4 to 35 fermions held together by a power-law potential

N identical fermions move in the three-dimensional continuum at zero total momentum, with H = Σpᵢ²/2m + Σv(rᵢⱼ) over all pairs and v(r) = r^(3/2). Units are ħ = m = 1. All have the same spin. Bound the bottom E of the spectrum for N = 4, 5, 8 and 35.

Bounds are rounded outwards (lower ones down, upper ones up), with each boson energy in the summary rounded up. Gaps come from the printed numbers.

Pairs. At zero total momentum H is the sum over pairs of ap² + v with a = 2/N (Hall–Post), so an even pair is above that operator's lowest even level, and an odd pair above its lowest odd one. Here every pair is odd.
Stars. H is also half the sum, over each choice of a central particle, of the others moving independently around it in ap² + v with a = 1/(N − 1) (Lévy-Leblond). They must fill its levels by Pauli's rule. Let Fₙ be the sum of the lowest n states; labels such as 1p count the levels within a partial wave. A spin state with n particles then contributes [(N − n)Fₙ + nFₙ₋₁]/2.
Upper bounds come from determinants of oscillator orbitals, the lowest being exp(−r²/2s), filled in the order x, y, z, xx, xy, xz, yy, …. With Q quanta, their internal kinetic energy is (Q + (3/2)(N − 1))/2s, and their potential energy is a sum of Talmi integrals Iₖ, the means of v in the densities r²ᵏ exp(−r²/2s). As v is concave in r², any tangent α + λr² lies above it, and that solvable problem bounds E from the same side (envelope theory).

N = 4. At a = 1/2 the even and odd levels are at least 2.012 and 3.158. So E ≥ 6 × 3.158 ≥ 18.94. At a = 1/3 the lowest states are at or above 1.691 (1s) and 2.654 (1p ×3), so E ≥ 2 F₃ = 2 × 6.999 ≥ 13.99. The determinant has Q = 3 and ⟨H⟩ = 3.75/s + 6I₁. At s = 0.461, I₀, I₁, … ≈ 1.20291, 1.80437, so ⟨H⟩ ≈ 8.1345 + 10.8262 and E ≤ 18.97. The tangent at r = 1.5 has α ≈ 0.4593 and λ ≈ 0.6124, so E ≤ 6α + 7.5√(8λ) ≤ 19.36.

N = 5. At a = 2/5 the even and odd levels are at least 1.828 and 2.870. So E ≥ 10 × 2.870 ≥ 28.70. At a = 1/4 the lowest states are at or above 1.494 (1s) and 2.346 (1p ×3), so E ≥ 2.5 F₄ = 2.5 × 8.532 ≥ 21.33. The determinant has Q = 5 and ⟨H⟩ = 5.5/s + (81/8)I₁ − (11/4)I₂ + (21/8)I₃. At s = 0.413, I₀, I₁, … ≈ 1.108, 1.662, 2.160, 2.623, so ⟨H⟩ ≈ 13.32 + 17.77 and E ≤ 31.09. The tangent at r = 1.49 has α ≈ 0.4547 and λ ≈ 0.6144, so E ≤ 10α + 11√(10λ) ≤ 31.82.

N = 8. At a = 1/4 the even and odd levels are at least 1.494 and 2.346. So E ≥ 28 × 2.346 ≥ 65.68. At a = 1/7 the lowest states are at or above 1.176 (1s), 1.846 (1p ×3), 2.425 (2s) and 2.477 (1d ×5), so E ≥ 4 F₇ = 4 × 14.093 ≥ 56.37. The determinant has Q = 11 and ⟨H⟩ = 10.75/s + (105/4)I₁ − (25/2)I₂ + (57/4)I₃. At s = 0.321, I₀, I₁, … ≈ 0.916933, 1.37540, 1.78802, 2.17117, so ⟨H⟩ ≈ 33.489 + 44.693 and E ≤ 78.19. The tangent at r = 1.39 has α ≈ 0.4097 and λ ≈ 0.6361, so E ≤ 28α + 21.5√(16λ) ≤ 80.07.

N = 35. At a = 2/35 the even and odd levels are at least 0.794 and 1.246. So E ≥ 595 × 1.246 ≥ 741.3. At a = 1/34 the lowest states are at or above 0.597 (1s), 0.937 (1p ×3), 1.232 (2s), 1.258 (1d ×5), 1.536 (2p ×3), 1.566 (1f ×7), 1.815 (3s), 1.833 (2d ×5) and 1.864 (1g ×9), so E ≥ 17.5 F₃₄ = 17.5 × 52.392 ≥ 916.8. The determinant has Q = 105 and ⟨H⟩ ≈ 78/s + 2996.7 s^(3/4). At s = 0.147, ⟨H⟩ ≈ 530.61 + 711.43 and E ≤ 1242.1. The tangent at r = 1.14 has α ≈ 0.3043 and λ ≈ 0.7024, so E ≤ 595α + 156√(70λ) ≤ 1275.0.

Summary. The first bound puts every pair in the even level. The gap is between the best lower bound and the upper one, relative to the trial state's kinetic energy.
N | no Pauli rule | parity | stars | upper bound | gap
4 | 12.07 | 18.94 | 13.99 | 18.97 | 0.37% (parity)
5 | 18.28 | 28.70 | 21.33 | 31.09 | 18% (parity)
8 | 41.83 | 65.68 | 56.37 | 78.19 | 37% (parity)
35 | 472.4 | 741.3 | 916.8 | 1242.1 | 61% (stars)
Subtracting the energy of a Gaussian state of as many bosons proves that antisymmetry costs at least 18.94 − 12.09 = 6.85 for N = 4, 28.70 − 18.31 = 10.39 for N = 5, 65.68 − 41.90 = 23.78 for N = 8 and 916.8 − 473.0 = 443.8 for N = 35.